Ground-state phase diagram of the Ising model on the lattice of coupled ladders

The infinite lattice of coupled ladders has sites (0,0), (3,0), repeated with periods (0,3) and (7,0), with metric R² = x² + y². Each site has a spin σ = ±1, and H = Σ J σᵢσⱼ, counting each pair once, with couplings labelled by symmetry class.

class | R² | example | pairs per site
1 | 9 | (0,0) to (0,3) | 1
1′ | 9 | (0,0) to (3,0) | 1/2
2 | 16 | (−4,0) to (0,0) | 1/2
8 | 52 | (−4,0) to (0,6) | 1

Bound the ground-state energy per site, E₀, for all real J₁, J₁′, J₂ and J₈.

With spatial averages C = ⟨σᵢσⱼ⟩, the energy per site is E = J₁C₁ + (1/2)J₁′C₁′ + (1/2)J₂C₂ + J₈C₈. An inequality that holds in every state of a small cluster can be averaged over all the cluster's symmetry images. That makes it a linear constraint on these moments in any configuration, periodic or not. Below, a, b, c, … are the values on a cluster's sites, in order, and brackets give the classes of their pairs.

On the parallelogram a (0,3), b (0,0), c (−4,0), d (−4,−3) [ab, cd in class 1; bc in 2; da in 8], one of a = b, b = c, c = d, d ≠ a must fail. Their failure rates obey 2(1 − C₁)/2 + (1 − C₂)/2 + (1 + C₈)/2 ≥ 1, or L₁ = 2 − 2C₁ − C₂ + C₈ ≥ 0.
On the parallelogram a (0,0), b (0,3), c (−4,−3), d (−4,0) [ab, cd in 1; da in 2; bc in 8], one of a = b, b = c, c = d, d ≠ a must fail. Their failure rates obey 2(1 − C₁)/2 + (1 − C₈)/2 + (1 + C₂)/2 ≥ 1, or L₂ = 2 − 2C₁ + C₂ − C₈ ≥ 0.
On the parallelogram a (0,0), b (−4,0), c (−4,−3), d (0,3) [bc, da in 1; ab in 2; cd in 8], one of a = b, b ≠ c, c ≠ d, d ≠ a must fail. Their failure rates obey (1 − C₂)/2 + 2(1 + C₁)/2 + (1 + C₈)/2 ≥ 1, or L₃ = 2 + 2C₁ − C₂ + C₈ ≥ 0.
On the parallelogram a (0,3), b (−4,−3), c (−4,0), d (0,0) [bc, da in 1; cd in 2; ab in 8], one of a = b, b ≠ c, c ≠ d, d ≠ a must fail. Their failure rates obey (1 − C₈)/2 + 2(1 + C₁)/2 + (1 + C₂)/2 ≥ 1, or L₄ = 2 + 2C₁ + C₂ − C₈ ≥ 0.

These, with the obvious 1 + C₁′ ≥ 0, 1 − C₁′ ≥ 0, 1 + C₂ ≥ 0, 1 − C₂ ≥ 0, 1 + C₈ ≥ 0 and 1 − C₈ ≥ 0, enclose a polytope with 12 vertices. As E is linear, its least value at a vertex bounds E₀ from below.

vertex | k with Lₖ = 0 | C₁ | C₁′ | C₂ | C₈ | E
I | 1, 2 | 1 | 1 | 1 | 1 | (2J₁ + J₁′ + J₂ + 2J₈)/2
II | 1, 2 | 1 | −1 | −1 | −1 | (2J₁ − J₁′ − J₂ − 2J₈)/2
III | 1, 2 | 1 | 1 | −1 | −1 | (2J₁ + J₁′ − J₂ − 2J₈)/2
IV | 1, 2 | 1 | −1 | 1 | 1 | (2J₁ − J₁′ + J₂ + 2J₈)/2
V | 3, 4 | −1 | 1 | 1 | 1 | (J₁′ + J₂ + 2J₈ − 2J₁)/2
VI | 3, 4 | −1 | 1 | −1 | −1 | (J₁′ − 2J₁ − J₂ − 2J₈)/2
VII | 3, 4 | −1 | −1 | 1 | 1 | (J₂ + 2J₈ − 2J₁ − J₁′)/2
VIII | 3, 4 | −1 | −1 | −1 | −1 | (−2J₁ − J₁′ − J₂ − 2J₈)/2
IX | 1, 3 | 0 | 1 | 1 | −1 | (J₁′ + J₂ − 2J₈)/2
X | 2, 4 | 0 | 1 | −1 | 1 | (J₁′ − J₂ + 2J₈)/2
XI | 1, 3 | 0 | −1 | 1 | −1 | (J₂ − J₁′ − 2J₈)/2
XII | 2, 4 | 0 | −1 | −1 | 1 | (2J₈ − J₁′ − J₂)/2

Periodic structures realize these:
I: σ = +1 everywhere.
II: σ = −1 only where x ≡ 0 mod 7 (2-site cell).
III: σ = −1 only where x ≡ 0, 3 mod 14 (4-site cell).
IV: σ = −1 only where x ≡ 0 mod 2 (4-site cell).
V: σ = −1 only where y ≡ 0 mod 2 (4-site cell).
VI: σ = −1 only where x + 7y ≡ 0, 3 mod 14 (4-site cell).
VII: σ = −1 only where x + y ≡ 0 mod 2 (4-site cell).
VIII: σ = −1 only where 2x + 7y ≡ 0, 13 mod 14 (4-site cell).
IX: σ = −1 only where y ≡ 0, 1 mod 4 (8-site cell).
X: σ = −1 only where 2x + 7y ≡ 0, 6, 7, 13 mod 28 (8-site cell).
XI: σ = −1 only where 2x + y ≡ 0, 1 mod 4 (8-site cell).
XII: σ = −1 only where 4x + 7y ≡ 0, 5, 7, 26 mod 28 (8-site cell).

As all 12 are realized, the bound is always exact. A realized vertex is a ground state wherever no adjacent vertex (in brackets) is lower, for example:
X: J₁ + J₂ ≥ 0 (I), J₁ ≥ 2J₈ (III), J₂ ≥ J₁ (V), J₁ + 2J₈ ≤ 0 (VI), J₁′ ≤ 0 (XII).
XI: J₁ ≥ J₂ (II), J₁ + 2J₈ ≥ 0 (IV), 2J₈ ≥ J₁ (VII), J₁ + J₂ ≤ 0 (VIII), J₁′ ≥ 0 (IX).
XII: J₁ ≥ 2J₈ (II), J₁ + J₂ ≥ 0 (IV), J₂ ≥ J₁ (VII), J₁ + 2J₈ ≤ 0 (VIII), J₁′ ≥ 0 (X).

The last table starts from the box in which each moment has its own range, and admits the Lₖ by cluster size. It counts the region's vertices and those that a structure realizes. The searches whose results were kept took under 0.01 s, with candidate clusters and inequalities already listed.

inequalities | vertices | realized | relative volume
none | 16 | 8 | 1.50
up to 4 sites | 12 | 12 | 1.00